An electron in a layer with image forces and an electric field: local-energy bounds

In effective atomic units, H = −½ d²/dz² − 0.25/z − 0.1z acts in the 1D continuum region 0 < z < 6, with ψ = 0 on both walls. The 1/z term is the attraction to an image charge. The electric force is 0.1, towards the right wall. Bound E, the lowest level, from both sides.

Bounds, including intermediate ones, are rounded outwards (lower ones down, upper ones up). Gaps and shortfalls come from the printed numbers.

The term −0.1z is at least −0.6. Removing the wall at z = 6 lowers every level, to the Coulomb level n = 1, so E ≥ −0.25²/(2·1²) − 0.6 ≥ −0.6313. A share 0.48 of the kinetic energy holds −0.25/z above its level n = 1, −0.03125/0.48. The other 0.52 sees the empty cavity, whose lowest level exceeds 0.137, so E ≥ 0.52·0.137 − 0.03125/0.48 − 0.6 ≥ −0.5939. The tangent 0.25/z ≤ (1/8)/z² + 1/8 turns the empty cavity's Bessel order 1/2 into 0. That function's first positive zero exceeds 2.404, so E ≥ 2.404²/72 − 1/8 − 0.6 ≥ −0.6448.

Put z = 6x and write ψ = f(x). On 0 < x < 1,
  Hf = [−5x f″ − (15 + 216x²)f]/(360x).
The boundary conditions are f(0) = 0 and f(1) = 0. If f > 0 inside, E lies between the extremes of the local energy e = Hf/f (Barta). For e to stay finite, f needs f″(0) = −3f′(0) and f″(1) = 0.

Degree 3 allows:
  f = x(1 − x)(2 − x) = 2x − 3x² + x³,
  f′ = 2 − 6x + 3x²,
  f″ = −6 + 6x,
  360x·Hf = 15x² − 447x³ + 648x⁴ − 216x⁵,
  e = (5 − 144x + 72x²)/(240 − 120x).
Expand both polynomials in x^j(1 − x)^(2 − j):
j | numerator | denominator | ratio
0 | 5 | 240 | 0.021
1 | −134 | 360 | −0.372
2 | −67 | 120 | −0.558
The denominators are positive, so f has no other zero and e is a weighted mean of the ratios. Rows 2 and 0, rounded outwards, prove −0.559 ≤ E ≤ 0.021.

Degree 6 does better:
  f = x(1 − x)(2 − x + 7x² − 4x³ − x⁴) = 2x − 3x² + 8x³ − 11x⁴ + 3x⁵ + x⁶,
  f′ = 2 − 6x + 24x² − 44x³ + 15x⁴ + 6x⁵,
  f″ = −6 + 48x − 132x² + 60x³ + 30x⁴,
  360x·Hf = −195x² + 108x³ + 513x⁴ − 1923x⁵ + 2361x⁶ − 648x⁷ − 216x⁸,
  e = (−65 − 29x + 142x² − 499x³ + 288x⁴ + 72x⁵)/(240 − 120x + 840x² − 480x³ − 120x⁴).
Expand both polynomials in x^j(1 − x)^(5 − j):
j | numerator | denominator | ratio
0 | −65 | 240 | −0.271
1 | −354 | 1080 | −0.328
2 | −624 | 2760 | −0.226
3 | −897 | 3720 | −0.241
4 | −725 | 2160 | −0.336
5 | −91 | 360 | −0.253
Rows 4 and 2 prove −0.336 ≤ E ≤ −0.226. Subdivision sharpens that to −0.288 ≤ E ≤ −0.252, with e least near x = 0.81.

The next level is Δ ≈ 0.398 higher. Polynomials fitted to flatten e about a numerical solution's energy, checked exactly, give:
degree | lower | upper | gap/Δ | seconds
5 | −0.305 | −0.257 | 0.12 | 0.008
7 | −0.289 | −0.262 | 0.068 | 0.01
9 | −0.27511 | −0.27461 | 0.0013 | 0.01
11 | −0.274871 | −0.274848 | 5.8e-5 | 0.02
14 | −0.27485918 | −0.27485906 | 3.0e-7 | 0.03

At E ≈ −0.2749 the eigenfunction's series begins x − 1.5x² + 4.05x³ − 7.09x⁴ + 8.31x⁵, and f/2 begins x − 1.5x² + 4x³ − 5.5x⁴ + 1.5x⁵. The printed f of degree 6 has ⟨z⟩ ≈ 3.312, against 3.337 for the eigenfunction (both uncertified). Its bounds are 0.090 Δ apart, while its mean energy is only 2.1e-4 Δ above E (from unrounded values). The comparison bounds fall short of the best upper bound by 0.90 Δ (free atom), 0.80 Δ (shared kinetic energy) and 0.93 Δ (inverse-square tangent).

Local-energy bounds on the same level as the outer wall moves:
outer wall's z | lower | upper
4.2 | −0.07651 | −0.07650
5.4 | −0.21864 | −0.21863
6 | −0.27486 | −0.27485
7.8 | −0.43292 | −0.43291